Blume–Capel model on the cation lattice of the Th₃P₄ structure type, with J₁, J₂ and D

The infinite cation lattice of the Th₃P₄ structure type has sites (1,0,−2), (−2,1,0), (2,3,0), (0,−2,1), (3,0,2), (0,2,3), repeated with periods (4,4,4), (4,−4,4) and (−4,4,4), with metric R² = x² + y² + z². Each site has a spin S = 0 or ±1, and H = Σ J SᵢSⱼ + Σ D Sᵢ², counting each pair once, with couplings labelled by symmetry class.

class | R² | example | pairs per site
1 | 14 | (−2,1,0) to (0,−2,1) | 4
2 | 20 | (−2,1,0) to (2,3,0) | 2

Bound the ground-state energy per site, E₀, for (J₁, J₂, D) = (2, −1, 5), (3, 1, 4) and (4, −1, 1).

With spatial averages Q = ⟨S²⟩ and C = ⟨SᵢSⱼ⟩, the energy per site is E = 4J₁C₁ + 2J₂C₂ + DQ. An inequality that holds in every state of a small cluster can be averaged over all the cluster's symmetry images. That makes it a linear constraint on these moments in any configuration, periodic or not. Below, a, b, c, … are the values on a cluster's sites, in order, and brackets give the classes of their pairs. Each step adds a constraint that the last optimum violates, and minimizes E again. The steps were picked from a wider search, with the final certificate known.

For (2, −1, 5), E = 5Q + 8C₁ − 2C₂. Term by term, E ≥ −10 at the moments (Q, C₁, C₂) = (0, −1, 1).
On the pair a (−2,1,0), b (2,3,0) [in class 2], the integer N = a−b has ⟨N⟩ = 0 and ⟨N²⟩ = 2Q − 2C₂, so N(N−1) ≥ 0 gives L₁ = Q − C₂ ≥ 0. It was −1 at the last optimum; now linear programming gives E ≥ −8 at (0, −1, 0).
On (−2,1,0), (0,−2,1) [in class 1], a² + ab ≥ 0 in all 3² states, so L₂ = Q + C₁ ≥ 0. It was −1; now E ≥ −5 at (1, −1, 1).
On the equilateral triangle a (1,0,−2), b (−2,1,0), c (0,−2,1) [all pairs in class 1], a² + b² + c² + 2ab + 2ac + 2bc ≥ 0 in all 3³ states, so L₃ = Q + 2C₁ ≥ 0. It was −1; now E ≥ −1 at (1, −1/2, 1).
On the sites of L₃, ab + ac + bc ≥ −1 in all 3³ states, so L₄ = 1 + 3C₁ ≥ 0. It was −1/2; now E ≥ −2/3 at (2/3, −1/3, 2/3).
The certificate is E + 2/3 = 2L₁ + 3L₃ + (2/3)L₄, in which no term is negative. From above, a search of periodic cells suggests S = −1 where x ≡ 0 mod 4; S = +1 for 1, 3; otherwise S = 0 (6-site cell). Per cell SᵢSⱼ sums to −8 over 24 and 8 over 12 pairs, which matches the optimum, so E₀ = −2/3.
Relative to the ordering energy (a uniformly random configuration’s energy minus this one’s), 10/3 + 2/3 = 4, the gap went 233%, 183%, 108%, 8.3%, 0, and dropping one constraint reopens it to 33% (L₁), 25% (L₃) or 8.3% (L₄). For general couplings the multipliers are −2J₂ on L₁, 2J₂ + D on L₃ and (4J₁ − 4J₂ − 2D)/3 on L₄. Varying J₂ alone, the proof holds for −5/2 ≤ J₂ ≤ −1/2. Below −5/2 the structure is beaten by S = +1 where y ≡ 1 mod 2; otherwise S = −1 (6-site cell), with moments (1, −1/3, 1). Above −1/2 it is beaten by S = 0 everywhere, with moments (0, 0, 0).

For (3, 1, 4), E = 4Q + 12C₁ + 2C₂. With L₁ to L₄, E ≥ −10/3 at (2/3, −1/3, −1).
On (1,0,−2), (−2,1,0), (2,3,0) [ab, ac in class 1; bc in 2], b² + c² + ab + ac + 2bc ≥ 0 in all 3³ states, so L₅ = Q + C₁ + C₂ ≥ 0. It was −2/3; now E ≥ −2 at (2/3, −1/3, −1/3).
On the tetrahedron a (1,0,−2), b (−1,4,−2), c (−2,1,0), d (2,3,0), add these lines, whose means follow the arrows:
  a² + b² + c² + d² → 4Q
  2(ac + ad + bc + bd) → 8C₁
  2(ab + cd) → 4C₂
Over 3⁴ states the least sum is 0, so L₆ = Q + 2C₁ + C₂ ≥ 0. It was −1/3; now E ≥ −4/3 at (2/3, −1/3, 0).
The certificate is E + 4/3 = 2L₃ + (4/3)L₄ + 2L₆. Take S = 0 at (2,−5,0), (2,3,0), (2,−3,4), (−2,−1,4), (6,−1,4), (2,5,4); S = −1 at (1,0,−2), (−1,4,−2), (4,6,−1), (6,1,0), (0,−2,1), (−5,0,2), (−3,4,2), (0,2,3), (4,2,5); otherwise S = +1, with periods (8,8,0), (8,0,8), (0,8,8) (24-site cell). Per cell SᵢSⱼ sums to −32 over 96 and 0 over 48 pairs, and the moments are (3/4, −1/3, 0), so −4/3 ≤ E₀ ≤ −1. The gap, 2·(1/12) + 2·(1/12) = 1/3, comes from L₃ = 1/12 and L₆ = 1/12. The search did not close it.
Relative to the ordering energy, 8/3 + 1 = 11/3, the gap went 64%, 27%, 9.1%, and dropping one constraint widens it to 27% (L₃), 27% (L₄) or 27% (L₆). The simpler choice of S = 0 everywhere has moments (0, 0, 0), so the certificate's nonzero term is L₄ = 1, and it lies (4/3)·1 = 4/3 above the lower bound.

For (4, −1, 1), E = Q + 16C₁ − 2C₂. With L₁ to L₆, E ≥ −19/3 at (1, −1/3, 1).
The certificate is E + 19/3 = L₁ + (16/3)L₄ + (1 − C₂). Take S = +1 where y ≡ 1 mod 2; otherwise S = −1 (6-site cell). Per cell SᵢSⱼ sums to −8 over 24 and 12 over 12 pairs, which matches the optimum, so E₀ = −19/3.
Relative to the ordering energy, 2/3 + 19/3 = 7, dropping one constraint reopens the gap to 4.8% (L₁) or 38% (L₄). For general couplings the multipliers are D on L₁, 4J₁/3 on L₄ and −2J₂ − D on (1 − C₂). Varying J₂ alone, the proof holds for J₂ ≤ −1/2. Above −1/2 the structure is beaten by S = −1 where x ≡ 0 mod 4; S = +1 for 1, 3; otherwise S = 0 (6-site cell), with moments (2/3, −1/3, 2/3).

The searches whose results were kept took 0.1 s, with candidate clusters and inequalities already listed.